Lowest level of a quantum-well structure with 100 meV barriers

In this cross-section the outer rectangles reach to infinity. The inner columns are 8, 8 and 3 nm wide, and the inner rows, from the top, 8, 4 and 8 nm high.

  1    2   [3]   4    5
  6   [7]  [8]   9   10
 11  [12] [13] [14]  15
 16  [17]  18  [19] [20]
 21  [22]  23   24   25

Brackets mark the well material, with V = 0 and effective mass m = 0.35. Elsewhere V = 100 meV and m = 0.4. Bound the lowest level E of −∇·c∇ + V in the plane, where c = (38.1/m) meV·nm², and its binding energy below the continuum of the quantum wells. Then bound the probabilities of some well-occupied rectangles.

Bounds, including those on the binding energy and probabilities, are rounded outwards (lower ones down, upper ones up). Gaps, binding energies and the probabilities' ranges come from the printed bounds.

In meV and nm, c = 108.9 in the well and 95.25 outside. Motion along any one column or row costs at least that line's one-dimensional lowest level ε.

line | well widths | ε ≥
column 1, 6, 11, 16, 21 | no well | 100
column 2, 7, 12, 17, 22 | unbounded | 0
column 3, 8, 13, 18, 23 | unbounded | 0
column 4, 9, 14, 19, 24 | 12 nm | 5.2
column 5, 10, 15, 20, 25 | 8 nm | 10.2
row 1, 2, 3, 4, 5 | 8 nm | 10.2
row 6, 7, 8, 9, 10 | 16 nm | 3.2
row 11, 12, 13, 14, 15 | 19 nm | 2.3
row 16, 17, 18, 19, 20 | 8 nm and unbounded | 0
row 21, 22, 23, 24, 25 | 8 nm | 10.2

The outermost lines put the continuum's edge between 10.2071 and 10.2072. With ε as the potential along the other axis, and the smaller c throughout, the adiabatic bound is E ≥ 2.1 by columns and 2.7 by rows. Hard walls around a 16×12 nm rectangle give E ≤ 108.9×25π²/2304 ≤ 11.7, too high to show binding.

Hersch's method gives each shared border its own number p, and adds p∫ψ² over that border to the energy on one side and −p∫ψ² on the other, which changes nothing in total. Each rectangle then separates into intervals with these Robin coefficients at their ends (c∂ψ/∂n + pψ = 0), and E is at least the lowest rectangle's level. The table gives each interval's two coefficients and its ground state, with rounded constants and coordinates measured within the rectangle, and adds up the exact levels, each rounded down.

rectangle | x ends: ground state | y ends: ground state | level ≥
1 | (open, −6): exp(0.0630x) | (−94, open): exp(−0.987y) | 100 − 0.4 − 92.8 = 6.8
2 | (6, −59): cosh(0.619x + 0.10) | (−73, open): exp(−0.766y) | 100 − 36.6 − 56.0 = 7.4
3 | (59, 94): sin(0.291(8−x) + 0.32) | (−17, open): exp(−0.156y) | 9.1 − 2.7 = 6.4
4 | (−94, 94): exp(−0.987x) | (−4, open): exp(−0.0420y) | 100 − 92.8 − 0.2 = 7.0
5 | (−94, open): exp(−0.987x) | (−1, open): exp(−0.0105y) | 100 − 92.8 − 0.1 = 7.1
6 | (open, −96): exp(1.01x) | (2, 94): sin(0.187(8−y) + 0.19) | 100 − 96.8 + 3.3 = 6.5
7 | (96, −4): sin(0.145x + 0.16) | (6, 73): sin(0.195(8−y) + 0.28) | 2.2 + 4.1 = 6.3
8 | (4, 92): sin(0.192(8−x) + 0.22) | (7, 17): cos(0.151y − 0.40) | 4.0 + 2.4 = 6.4
9 | (−92, 88): cosh(0.966(3−x) + 1.9) | (−19, 4): cosh(0.209(8−y) + 0.20) | 100 − 88.9 − 4.2 = 6.9
10 | (−88, open): exp(−0.924x) | (−32, 1): cosh(0.339(8−y) + 0.031) | 100 − 81.4 − 11.0 = 7.6
11 | (open, −95): exp(0.997x) | (8, −2): cos(0.114y − 0.64) | 100 − 94.8 + 1.2 = 6.4
12 | (95, 9): sin(0.213x + 0.24) | (17, −6): cos(0.121y − 0.91) | 4.9 + 1.5 = 6.4
13 | (−9, 31): sin(0.0334(8−x) + 0.12) | (76, −7): sin(0.244y + 0.34) | 0.1 + 6.4 = 6.5
14 | (−31, 86): sinh(0.195(3−x) + 0.25) | (33, 19): cos(0.317y − 0.76) | −4.2 + 10.9 = 6.7
15 | (−86, open): exp(−0.903x) | (−38, 32): cosh(0.402(4−y) + 1.2) | 100 − 77.7 − 15.4 = 6.9
16 | (open, −94): exp(0.987x) | (20, −8): sinh(0.0376y + 0.18) | 100 − 92.8 − 0.2 = 7.0
17 | (94, 55): sin(0.288x + 0.32) | (20, −17): sinh(0.154y + 1.2) | 9.0 − 2.6 = 6.4
18 | (−55, −49): cosh(0.579(8−x) − 1.4) | (0, −76): cosh(0.798y) | 100 − 32.0 − 60.7 = 7.3
19 | (49, 13): cos(0.387x − 0.86) | (101, −33): sinh(0.301y + 0.34) | 16.2 − 9.9 = 6.3
20 | (−13, open): exp(−0.119x) | (94, 38): sin(0.272y + 0.31) | −1.6 + 8.0 = 6.4
21 | (open, −92): exp(0.966x) | (open, −20): exp(0.210y) | 100 − 88.9 − 4.2 = 6.9
22 | (92, 94): sin(0.307(8−x) + 0.34) | (open, −20): exp(0.184y) | 10.2 − 3.7 = 6.5
23 | (−94, −91): cosh(0.987(8−x) − 2.1) | (open, 0): 1 | 100 − 92.8 = 7.2
24 | (91, 1): sin(0.400x + 0.40) | (open, −101): exp(1.06y) | 100 + 15.2 − 107.1 = 8.1
25 | (−1, open): exp(−0.0105x) | (open, −94): exp(0.987y) | 100 − 0.1 − 92.8 = 7.1

Hence E ≥ 6.3, set by rectangles 7 and 19. Subdividing tightens this. Each row below uses the optimal p on its grid for the lower bound, and Rayleigh–Ritz with piecewise biquadratic functions for the upper one. Those end in exponential tails.

parts per inner side | per open side | numbers p | lower | upper | gap/binding | time
1 | 1 | 40 | 6.503 | 7.268 | 23% | 6 ms
2 | 2 | 180 | 6.677 | 6.883 | 6.1% | 20 ms
4 | 4 | 760 | 6.777 | 6.833 | 1.7% | 70 ms
8 | 8 | 3120 | 6.811 | 6.826 | 0.44% | 0.5 s
16 | 17 | 13284 | 6.8217 | 6.8253 | 0.11% | 4.5 s

It binds by 3.3818 to 3.3855 meV (the table divides by the first), where the adiabatic bound allows 7.6 and the certificate 4.0.

Add a potential ±v where the ground state has probability P. As a trial state it gives E(±v) ≤ E ± vP, so with E ≤ 6.8253, Hersch's lower bounds on E(+v) and E(−v) confine P.

place | v | E(+v) ≥ | E(−v) ≥ | proved range of P | best trial state
8 | 0.5 | 6.9822 | 6.6333 | 31.3% to 38.4% | 34.9%
7 | 0.5 | 6.9506 | 6.6670 | 25.0% to 31.7% | 28.4%
12 | 1 | 6.9461 | 6.6646 | 12.0% to 16.1% | 14.1%
13 | 1 | 6.9058 | 6.7114 | 8.0% to 11.4% | 9.7%
the barrier | 5 | 6.8672 | 6.7530 | 0.8% to 1.5% | 1.2%